Bounds from closed walks for the Hubbard model on a two-dimensional net with four-rings and three sites per cell at n = 1

Spin-½ electrons move on an infinite two-dimensional lattice with sites A, B and C in each cell. Each cell's bonds, with the far end's cell offset in brackets, are of four types:
  α: A–B, with t = 1
  β: A–C, B–C(1,1), with t = 1
  γ: C–C(1,1), with t = 1
  δ: C–C(1,0), with t = 2
Coordination numbers are 2 for A and B, and 6 for C.

  H = −Σ_bonds t T_ij + Σ_sites U d_i,

with T_ij = Σ_σ (c†_iσ c_jσ + h.c.), n_i = n_i↑ + n_i↓ and d_i = n_i↑ n_i↓. Here U = 1. There is n = 1 electron per site, and e is the ground-state energy per site. What do closed walks prove about e and ⟨d⟩?

Bounds are rounded outwards (lower ones down, upper ones up). Gaps come from the printed bounds, as does the percentage after “at least”, which is rounded down.

The Langer–Mattis bound. The lattice is bipartite, so averaging over particle–hole conjugation makes every ⟨n_iσ⟩ = ½. Then b_iσ = (2n_i,−σ − 1)c_iσ has {b, b†} = 1 and ⟨{c, b†}⟩ = 0, so c and b obey Pauli's principle as two orbitals would. Since d = (c†b + b†c)/4 + n_σ/2, H is quadratic in them apart from U/4 per site, and a level ε of the hopping matrix gives the block [[ε, 0.125], [0.125, 0]] for each spin. Filling the negative levels gives
  e ≥ 0.25 − avg √(ε² + 0.0625),
where avg is the mean over that matrix's spectrum. The Fermi sea in a staggered magnetic field ±Δ has ⟨d_i⟩ = ¼ − m_i², m_i being its staggered shift of ⟨n_i↑⟩. With |U|m² ≥ 2Δm − Δ²/|U|,
  e ≤ 0.25 + Δ² − avg √(ε² + Δ²).

At wave vector k the levels solve ε³ + (4 cos k₁ + 2 cos(k₁ + k₂))ε² − 3ε − 4 cos k₁ = 0. Let w count the walks of j steps to each site, weighted by the product of their t. Then Σw², averaged over the start, is M_2j = avg ε^2j.
  From A (and likewise B), by j:
    1: 1 on B, C. Σw² = 2.
    2: 2 on C(−1,0), A, C(1,0), C(1,1); 1 on B(−1,−1), C(−1,−1). Σw² = 18.
    3: 14 on C; 6 on C(0,1), C(2,1); 4 on C(−2,−1), C(−2,0), C(0,−1), B, C(2,0); 2 on B(−2,−1), A(−1,−1), A(−1,0), B(0,−1), A(1,0), A(1,1), C(2,2); 1 on B(−2,−2), C(−2,−2). Σw² = 378.
    4: 50 on C(−1,0), C(1,0); 46 on C(1,1); 34 on C(−1,−1); 18 on A; 16 on 3 sites; 12 on C(−3,−1), C(1,−1); 10 on C(1,2), C(3,2); 8 on 4 sites; 6 on 6 sites; 4 on 7 sites; 2 on 3 sites; 1 on B(−3,−3), C(−3,−3). Σw² = 10450.
  From C, by j:
    1: 2 on C(−1,0), C(1,0); 1 on B(−1,−1), C(−1,−1), A, C(1,1). Σw² = 12.
    2: 12 on C; 4 on C(−2,−1), C(−2,0), C(0,−1), C(0,1), C(2,0), C(2,1); 2 on B(−2,−1), A(−1,−1), A(−1,0), B(0,−1), B, A(1,0); 1 on B(−2,−2), C(−2,−2), A(1,1), C(2,2). Σw² = 268.
    3: 44 on C(−1,0), C(1,0); 32 on C(−1,−1), C(1,1); 14 on B(−1,−1), A; 12 on 4 sites; 8 on C(−3,0), C(3,0); 6 on 8 sites; 4 on 8 sites; 2 on A(−2,−2), B(1,1); 1 on 4 sites. Σw² = 7444.
    4: 268 on C; 148 on 4 sites; 136 on C(−2,0), C(2,0); 60 on C(−2,−2), C(2,2); 50 on 4 sites; 46 on A(−1,−1), B; 34 on B(−2,−2), A(1,1); 32 on 4 sites; 24 on 4 sites; 16 on 6 sites; 12 on 4 sites; 10 on 4 sites; 8 on 8 sites; 6 on 4 sites; 2 on A(−3,−3), B(2,2); 1 on 4 sites. Σw² = 229756.
Carried on to j = 6, this gives M_2 = (2 × 2 + 12)/3 = 16/3, M_4 = (2 × 18 + 268)/3 = 304/3, M_6 = (2 × 378 + 7444)/3 = 8200/3, M_8 = (2 × 10450 + 229756)/3 = 83552, M_10 = 2724392 and M_12 ≈ 92470000. Numbers marked ≈ are rounded from exact fractions, which the later steps use.

In x = ε², the square root has negative even derivatives and positive odd ones. So Gauss's quadrature overestimates its mean, and Radau's, with an extra node at x = 0, underestimates it.
  One Gauss node, at M_2: e ≥ 0.25 − √(16/3 + 0.0625) ≥ −2.0729.
  One Radau node, at M_4/M_2 = 19 with weight M_2²/M_4 = 16/57, and Δ = 0.4: 0.25 + 0.16 − (41/57) × 0.4 − (16/57)√(19 + 0.16) gives e ≤ −1.1064.
More nodes are zeros of the orthogonal polynomials P_(j+1) = εP_j − a_j P_(j−1), with a_j = 16/3, 41/3, 909/82, 224773/24846, ≈11.800, ≈8.8891. An equation with ≈ has rounded coefficients, and the nodes solve the exact one. Each sum is of weight × square root, and its bound is certified from unrounded values.
  Gauss, to M_6: 82x² − 2467x + 4848 = 0 at 2.11363 and 27.97173; 0.87549 × 1.47517 + 0.12451 × 5.29474 ≈ 1.95074, so e ≥ −1.7008.
  Radau, to M_8, Δ = 0.29: 606x² − 23714x + 139991 = 0 at 7.244466 and 31.887547; 0.535208 × 0.290000 + 0.385006 × 2.707132 + 0.079786 × 5.654348 ≈ 1.648610, so e ≤ −1.3145.
  Gauss, to M_10: x³ − 50.932x² + 586.02x − 697.66 ≈ 0 at 1.34315, 15.02973 and 34.55944; 0.78368 × 1.18560 + 0.16360 × 3.88487 + 0.05272 × 5.88404 ≈ 1.87490, so e ≥ −1.6249.
  Radau, to M_12, Δ = 0.23: x³ − 59.821x² + 933.87x − 2751.1 ≈ 0 at 3.82175, 19.99144 and 36.00823; 0.39948 × 0.23000 + 0.45145 × 1.96841 + 0.10987 × 4.47709 + 0.03920 × 6.00509 ≈ 1.70782, so e ≤ −1.4049.
Walks of 16 steps give −1.5978 ≤ e ≤ −1.4522, and of 24 steps give −1.5784 ≤ e ≤ −1.4940, and of 32 steps give −1.5712 ≤ e ≤ −1.5100, in <0.1 s. By Radau's rule the lower formula is at most −1.5559.

Anderson's bound instead spreads one cell of H − μN over equivalent terms of an operator h on the sites A00 B00 C00 C01 A11 C11, numbered from 1, and takes its lowest level over all particle numbers. Sites are named by position, so B10 is site B of cell (1,0). The best weights, at μ = 0.5, round to
  h = −T_12 − 0.41 T_13 − T_26 − 0.59 T_56 − T_36 − 2 T_46 + 0.99 d_1 + 1.01 d_2 − 0.03 d_3 + 1.03 d_6 − 0.49 n_1 − 0.51 n_2 + 0.01 n_3 − 0.51 n_6.
With 0, 1, 2, … electrons the lowest levels are about 0.00, −2.92, −5.59, −6.83, −7.782, −7.785, −7.791, −7.791, −7.791, −6.84, −5.60, −2.92, 0.00. The proved minimum gives e ≥ [−7.7911 + 0.5 × 3]/3 ≥ −2.0971. A separate certificate, not shown, has less rounded coefficients, and its own minimum over all particle numbers gives −2.0953.
Below, U varies, and the best bounds' gap is relative to |upper bound|.
U | Langer–Mattis | cluster | upper bound | gap
0.25 | −1.7324 | −2.2649 | −1.6922 | 2.4%
0.5 | −1.6753 | −2.2060 | −1.6311 | 2.7%
1 | −1.5712 | −2.0953 | −1.5100 | 4.1%
2 | −1.3984 | −1.9008 | −1.2759 | 9.6%
4 | −1.1502 | −1.6007 | −0.9181 | 25%
The cluster is better in no row. At large U the two formulas tend to −(32/3)/|U| and −(16/3)/|U|.

At U = 1, a Hartree–Fock state with no appreciable local spins and about equal densities on equivalent sites improves the upper bound to −1.5312, so at least 34% of the gap between the two 32-step bounds lies on the upper side. Thus −1.5712 ≤ e ≤ −1.5312. The lower bound comes from walks of 32 steps, by a separate certificate that is not shown. Since e is concave in U with slope ⟨d⟩, the chord to U = 2 gives ⟨d⟩ ≥ (−1.3984 + 1.5312)/1 ≥ 0.132, and that to U = 0 gives ⟨d⟩ ≤ (−1.5312 + 1.7931)/1 ≤ 0.262, no better than the obvious ¼. The bound −1.7931 at U = 0 is from the same Gauss rule. Uncertified, the 32-step lower bound's slope is 0.195, and the best trial state has 0.250.